Raising a lower bound with cutting planes, one fixed square at a time: 4 electrons in 4 orbitals of vinylborane with its C1–H4 and C1–H5 bonds stretched to 1.85 Å

Vinylborane (C₂H₅B, SMILES C=CB, with its heavy atoms numbered from the left), with its C1–H4 and C1–H5 bonds stretched from 1.08 to 1.85 Å. We keep 4 electrons in 4 delocalized RHF/cc-pVDZ orbitals, named by their main parts, and freeze the other 18. Filled in the mean field: 1 = σ(C1–H4), 2 = σ(H4–C1–H5). Empty: 3 = σ*(C1–H4) + σ*(C1–H5), 4 = σ*(C1–H4) − σ*(C1–H5).

Let a_p and b_p remove an up and a down electron from orbital p, and E_pq = a_p†a_q + b_p†b_q. Then H = Σ h_pq E_pq + ½ Σ (pq|rs) (E_pq E_rs − δ_qr E_ps) is defined by these rounded integrals, with h_pq = h_qp and (pq|rs) = (qp|rs) = (rs|pq). Any others are set to zero. That can drop small repulsion integrals, apart from their mean field, which we add to h. With that and the rounding, this H is only a model of the active space. Energies are in millihartree.
h11 = −1755, h22 = −1429, h33 = −1301, h44 = −1249, h12 = 2, h13 = −204, h14 = −2, h23 = 3, h24 = −145, h34 = 2
(11|11) = 487, (11|22) = 383, (11|33) = 420, (11|44) = 437, (22|22) = 369, (22|33) = 378, (22|44) = 384, (33|33) = 425, (33|44) = 399, (44|44) = 480
(12|12) = 99, (13|13) = 112, (14|14) = 49, (23|23) = 100, (24|24) = 101, (34|34) = 95
(11|12) = 2, (11|13) = 108, (11|14) = 2, (11|23) = −5, (11|24) = 70, (11|34) = 2, (22|12) = −4, (22|13) = 13, (22|23) = 4, (22|24) = 12, (22|34) = −4, (33|13) = 35, (33|23) = −2, (44|13) = 76, (44|14) = 2, (44|23) = −2, (44|24) = 87
(12|13) = −3, (12|14) = 7, (12|23) = −69, (12|34) = 88, (13|14) = 2, (13|24) = 86, (13|34) = −2, (14|23) = 43, (14|34) = −7, (23|24) = −4, (23|34) = −79

E₀ is the lowest energy of this finite-basis H for 4 electrons with total spin 0. ⟨H⟩ is linear in the moments γ_pq = ⟨E_pq⟩ and Γ(pq|rs) = ⟨E_pq E_rs⟩ − δ_qr γ_ps, the spin-free one- and two-electron reduced density matrices (RDMs). As H is real, we can take the state to be real, with γ_pq = γ_qp and Γ(pq|rs) = Γ(rs|pq) = Γ(qp|sr). Minimizing ⟨H⟩ over all values of the moments that meet a chosen set of necessary conditions is a semidefinite program, and gives a lower bound (the variational 2-RDM method, or bootstrap).

Our operators are the excitations E_pq, the triplet excitations M_pq = √6 b_p†a_q, the singlet pairs S_pq = b_q a_p + b_p a_q, the triplet pairs T_pq = √6 a_q a_p, the hole pairs S† and T†, and c_p = √2 a_p and c†. The square roots only clear fractions. Averaging a state over all directions of its spin leaves γ and Γ unchanged, so we always do so, for trial states too. Then γ and Γ determine the averages of our operators' products. Normal ordering gives
⟨S_pq†S_rs⟩ = Γ(pr|qs) + Γ(ps|qr)

The N-representability conditions that we impose are:
- Sum rules, two for the number of electrons and one for the total spin: Σ γ_pp = 4, Σ_r Γ(pq|rr) = 3γ_pq and Σ_r Γ(pr|rq) = 0.
- Box bounds: 0 ≤ γ_pp ≤ 2, 0 ≤ Γ(pp|qq) ≤ 4, and any other γ is within ±1 and Γ within ±2.
- ⟨A†A⟩ ≥ 0 for each single operator A above.
- The square O†O has ⟨O†O⟩ ≥ 0 for every real combination O of the operators in a chosen basis, so that their moment matrix ⟨A†B⟩ is positive semidefinite. It has a block for each type of operator, and the constant 1 counts as type E. Complete blocks give the P (S, T), Q (S†, T†) and G (E, M) conditions.

This H is small enough to diagonalize, so we do that first. To make a trial state, we take the main kets of the exact lowest state, and optimize and round their amplitudes. This trial state, which we don't normalize, gives an upper bound. In its kets, pq creates the singlet pair a_p†b_q† + a_q†b_p†, and pp creates a_p†b_p†.
ψ = 200|11 22⟩ − 43|11 33⟩ − 23|22 33⟩ − 22|11 44⟩ + 18|12 34⟩ − 11|22 44⟩ + 10|33 44⟩ − 7|13 24⟩ + 4|13 44⟩ − 3|13 22⟩ − 3|24 33⟩
Its energy is U ≈ −4257.370, and its correlation energy, counted from its first ket, is 79. The orbitals hold 1.92, 1.85, 0.16 and 0.08 electrons, each rounded separately. By the gap we mean U minus the lower bound, and by a gain or loss a rise or fall of the lower bound. We also solve with complete blocks beforehand, and use that bound and E₀ to judge our progress and decide when to stop.

We start with these operators in the basis:
Complete blocks: E, M, S†, T†
The bound is then −4260.70.

Instead of enlarging the basis, we now add cutting planes: single conditions ⟨O†O⟩ ≥ 0, in which O has up to 4 terms with fixed coefficients. The most violated cut on a few operators is the lowest eigenvector of their moment matrix at the minimizer. We also try 1 − θ times that matrix plus θ times the trial state's, which favours an O that nearly annihilates ψ. The eigenvectors are scaled and rounded to integers.

If the square averages to −v at the minimizer and to s in ψ, then moving the minimizer a fraction v/(v + s) of the way to ψ satisfies the cut. So its gain has the ceiling gap × v/(v + s). At each step we search all the operators, in the basis or not, for small sets that give a violated cut, and shortlist up to ten by cheap estimates that use ψ. We make their cuts for θ = 0, 0.5, 0.8 and 0.95, and discard any that the minimizer satisfies. We try the rest by solving again, and keep the best. Those that we show or work through are picked afterwards: the winner, and a random sample that favours cuts from the same set. Choices are made before rounding, and ties or very near ties are broken arbitrarily. Gains, losses and computed bounds follow from the rounded gaps, so a very small gain or loss shows as zero. Moments, matrix entries, weights and other diagnostics are each rounded from unrounded values, so they can disagree in the last digits, or show as zero when small. Numbers are computed in floating point unless they are called proved. Proved bounds are rounded outwards, and the windows between them come from the printed numbers, as do percentages. By the minimizer we mean the optimal moments, taken near their analytic centre if they aren't unique.

The dual solution is a certificate: it writes ⟨H⟩ as the bound plus nonnegative terms, such as weighted squares. A term's slack is its value in ψ, so the slacks add up to the gap and show where the bound, or ψ, falls short. In a tight certificate, an operator's square can therefore have a large weight only if the operator nearly annihilates ψ. A certificate's split into squares isn't unique, so squares that we quote in different places can come from different splits.

Step 1. The gap is 3.33. We try 12 cuts, and show 7.
Slack in each block or other part of the certificate, leaving out any that rounds to zero: E 1.57, M 0.95, S† 0.81.
Terms with most slack, taking at most one from each block: the square of E12 − 0.91 E23 + 0.81 E34 + 0.54 E43 + … with weight 111 has 0.8; the square of S11† + 0.66 S13† + 0.62 S22† + 0.28 S24† + … with weight 39 has 0.6.
The minimizer has Γ(34|34) = 0.026 (0.053 in ψ; coefficient 95 in ⟨H⟩, counting every term with this moment) and Γ(24|24) = −0.25 (−0.21 in ψ; coefficient 101 in ⟨H⟩). For A = S33, B = S44, C = S22 and D = S11,
⟨A†A⟩ = 2Γ(33|33) = 0.185
⟨A†B⟩ = 2Γ(34|34) = 0.052, ⟨B†B⟩ = 2Γ(44|44) = 0.051
⟨A†C⟩ = 2Γ(23|23) = −0.698, ⟨B†C⟩ = 2Γ(24|24) = −0.5, ⟨C†C⟩ = 2Γ(22|22) = 3.63
⟨A†D⟩ = 2Γ(13|13) = −0.567, ⟨B†D⟩ = 2Γ(14|14) = −0.285, ⟨C†D⟩ = 2Γ(12|12) = 0.13, ⟨D†D⟩ = 2Γ(11|11) = 3.77
In ψ, these entries are 0.221; 0.1062, 0.0653; −0.772, −0.412, 3.603; −0.427, −0.233, 0.11, 3.75.
θ | O | ⟨O†O⟩ | in ψ | ceiling | gain
0 | 6A + 6B + 2C + D | −7.9 | 0.22 | 3.2 | 0.63
0.5 | 7B + 6A + 2C + D | −9.2 | 0.23 | 3.2 | 0.62
0.95 | 8B + 5A + 2C + D | −9.3 | 0.18 | 3.3 | 0.63
0 | 7 S44 + 4 S24 + S22 | −2.5 | 1.2 | 2.25 | 0.28
0 | 4 S44 + 2 S33 + S22 | −0.77 | 0.85 | 1.58 | 0.08
0.8 | 8 S44 + S22 | −1.1 | 1.2 | 1.59 | 0.04
0.95 | S24 + S44 | −0.0049 | 0.089 | 0.17 | 0.00
We keep the square of 6 S33 + 6 S44 + 2 S22 + S11. To see why S33 and S22 go together, note that S33|11 33⟩ = S22|11 22⟩. These kets have amplitudes −43 and 200 in ψ, so they cancel in S33 + 0.21 S22. Its square averages to 0.056 in ψ, against 0.22 for S33 alone.

Step 2. The gap is 2.700. We try 8 cuts, and show 5.
The minimizer has Γ(24|44) = −0.023 (−0.007 in ψ; coefficient 174 in ⟨H⟩) and Γ(14|34) = −0.007 (0.009 in ψ; coefficient −14 in ⟨H⟩). For A = S24, B = S44, C = S13 and D = S22,
⟨A†A⟩ = Γ(22|44) + Γ(24|42) = 0.0516
⟨A†B⟩ = 2Γ(24|44) = −0.046, ⟨B†B⟩ = 2Γ(44|44) = 0.088
⟨A†C⟩ = Γ(12|34) + Γ(14|32) = −0.0723, ⟨B†C⟩ = 2Γ(14|34) = −0.0147, ⟨C†C⟩ = Γ(11|33) + Γ(13|31) = 0.114
⟨A†D⟩ = 2Γ(22|24) = 0.043, ⟨B†D⟩ = 2Γ(24|24) = −0.428, ⟨C†D⟩ = 2Γ(12|32) = −0.008, ⟨D†D⟩ = 2Γ(22|22) = 3.64
In ψ, these entries are 0.0515; −0.014, 0.065; −0.0765, 0.018, 0.129; 0.015, −0.41, −0.015, 3.60.
θ | O | ⟨O†O⟩ | in ψ | ceiling | gain
0 | 10A + 8B + 6C + D | −5.0 | 1.4 | 2.11 | 0.219
0.5 | 11A + 8B + 6C + D | −5.4 | 1.4 | 2.14 | 0.236
0.8 | 14A + 8C + 8B + D | −7.5 | 1.8 | 2.18 | 0.259
0.95 | 22A + 13C + 8B + D | −12 | 3.3 | 2.12 | 0.237
0.8 | 5 S24 + 3 S13 + S44 | −0.31 | 0.19 | 1.67 | 0.132
We keep the square of 14 S24 + 8 S13 + 8 S44 + S22. Note that S44|11 44⟩ = S22|11 22⟩. These kets have amplitudes −22 and 200 in ψ, so they cancel in S44 + 0.11 S22. Its square averages to 0.018 in ψ, against 0.065 for S44 alone.

Step 3. The gap is 2.441. We try 3 cuts.
Terms with most slack: the square of E12 − 0.93 E23 + 0.88 E34 + 0.5 E43 + … with weight 107 has 0.6; the square of S11† + 0.63 S13† + 0.46 S22† + 0.32 S24† + … with weight 35 has 0.35; the square of M24 − 0.47 M44 + 0.35 M13 − 0.14 M42 + … with weight 24 has 0.27.
The minimizer has Γ(14|14) = −0.18 (−0.12 in ψ; coefficient 49 in ⟨H⟩) and Γ(13|13) = −0.26 (−0.21 in ψ; coefficient 112 in ⟨H⟩). For A = S44, B = S33, C = S22 and D = S11,
⟨A†A⟩ = 2Γ(44|44) = 0.09653
⟨A†B⟩ = 2Γ(34|34) = 0.1084, ⟨B†B⟩ = 2Γ(33|33) = 0.255
⟨A†C⟩ = 2Γ(24|24) = −0.4346, ⟨B†C⟩ = 2Γ(23|23) = −0.7689, ⟨C†C⟩ = 2Γ(22|22) = 3.651
⟨A†D⟩ = 2Γ(14|14) = −0.359, ⟨B†D⟩ = 2Γ(13|13) = −0.5122, ⟨C†D⟩ = 2Γ(12|12) = 0.125, ⟨D†D⟩ = 2Γ(11|11) = 3.774
In ψ, these entries are 0.0653; 0.1062, 0.2211; −0.4123, −0.7717, 3.603; −0.233, −0.427, 0.109, 3.75.
θ | O | ⟨O†O⟩ | in ψ | ceiling | gain
0 | 11A + 8B + 3C + 2D | −1.2 | 1.3 | 1.17 | 0.052
0.5 | 19A + 13B + 5C + 3D | −2.9 | 2.0 | 1.44 | 0.043
0.8 | 28A + 18B + 7C + 4D | −4.4 | 2.8 | 1.49 | 0.029
We keep the square of 11 S44 + 8 S33 + 3 S22 + 2 S11. Since S44 takes an electron from the nearly empty orbital 4, it nearly annihilates ψ, and its square averages to only 0.065 there.

Step 4. The gap is 2.389. We try 2 cuts.
The minimizer has Γ(24|44) = −0.017 (−0.007 in ψ; coefficient 174 in ⟨H⟩) and Γ(14|32) = 0.017 (0.026 in ψ; coefficient 86 in ⟨H⟩). For A = S24, B = S13, C = S44 and D = S11,
⟨A†A⟩ = Γ(22|44) + Γ(24|42) = 0.05414
⟨A†B⟩ = Γ(12|34) + Γ(14|32) = −0.07219, ⟨B†B⟩ = Γ(11|33) + Γ(13|31) = 0.1184
⟨A†C⟩ = 2Γ(24|44) = −0.0338, ⟨B†C⟩ = 2Γ(14|34) = 0.01175, ⟨C†C⟩ = 2Γ(44|44) = 0.0986
⟨A†D⟩ = 2Γ(12|14) = 0.0073, ⟨B†D⟩ = 2Γ(11|13) = −0.0706, ⟨C†D⟩ = 2Γ(14|14) = −0.347, ⟨D†D⟩ = 2Γ(11|11) = 3.77
In ψ, these entries are 0.0515; −0.0765, 0.1295; −0.0140, 0.0182, 0.065; 0.011, −0.061, −0.233, 3.75.
θ | O | ⟨O†O⟩ | in ψ | ceiling | gain
0 | 18A + 11B + 8C + D | −1.1 | 4.5 | 0.47 | 0.023
0.5 | 25A + 15B + 8C + D | −1.6 | 5.6 | 0.53 | 0.016
We keep the square of 18 S24 + 11 S13 + 8 S44 + S11. Since S24 takes an electron from the nearly empty orbital 4, it nearly annihilates ψ, and its square averages to only 0.052 there.

With 4 cuts, the bound is −4259.736 and the gap is 2.366. We stop here, because our limited search finds no candidate that gains much, though a wider one might. These are the cuts' weights in the final certificate, and what each is now worth:
step | gain when added | weight now | loss if removed now
1 | 0.63 | 0 | 0.000
2 | 0.259 | 0.013 | 0.001
3 | 0.052 | 0.052 | 0.046
4 | 0.023 | 0.039 | 0.023
Putting the cuts' terms into the basis instead (6 more operators), so that the solver can choose the coefficients, leaves a gap of 1.916.

For comparison, we can always take the most violated cut that we find, with θ = 0. To offset the factors √6, we divide the violations in blocks M, T and T† by 3 before comparing them. That gives these cuts and gaps: 6 S33 + 6 S44 + 2 S22 + S11 → 2.700; 10 S24 + 8 S44 + 6 S13 + S22 → 2.481; 11 S44 + 8 S33 + 3 S22 + 2 S11 → 2.435; 18 S24 + 11 S13 + 8 S44 + S11 → 2.367. After as many cuts, the search above had 2.366.

Completing every block, which gives all of P, Q and G, would leave a gap of 1.890. Adding the T1 and T2 conditions as well, ⟨O†O + OO†⟩ ≥ 0 for every cubic O, would leave 0.179.

The sum-of-squares certificate for the conditions that we chose, rounded to rational numbers and verified in exact arithmetic, proves E₀ ≥ −4259.736.

With the trial state, we have proved −4259.736 ≤ E₀ ≤ −4257.369, a window of 2.367, or 3.0% of ψ's correlation energy. Our earlier diagonalization gave E₀ ≈ −4257.548, so the lower bound is off by 2.188 and the upper by 0.179.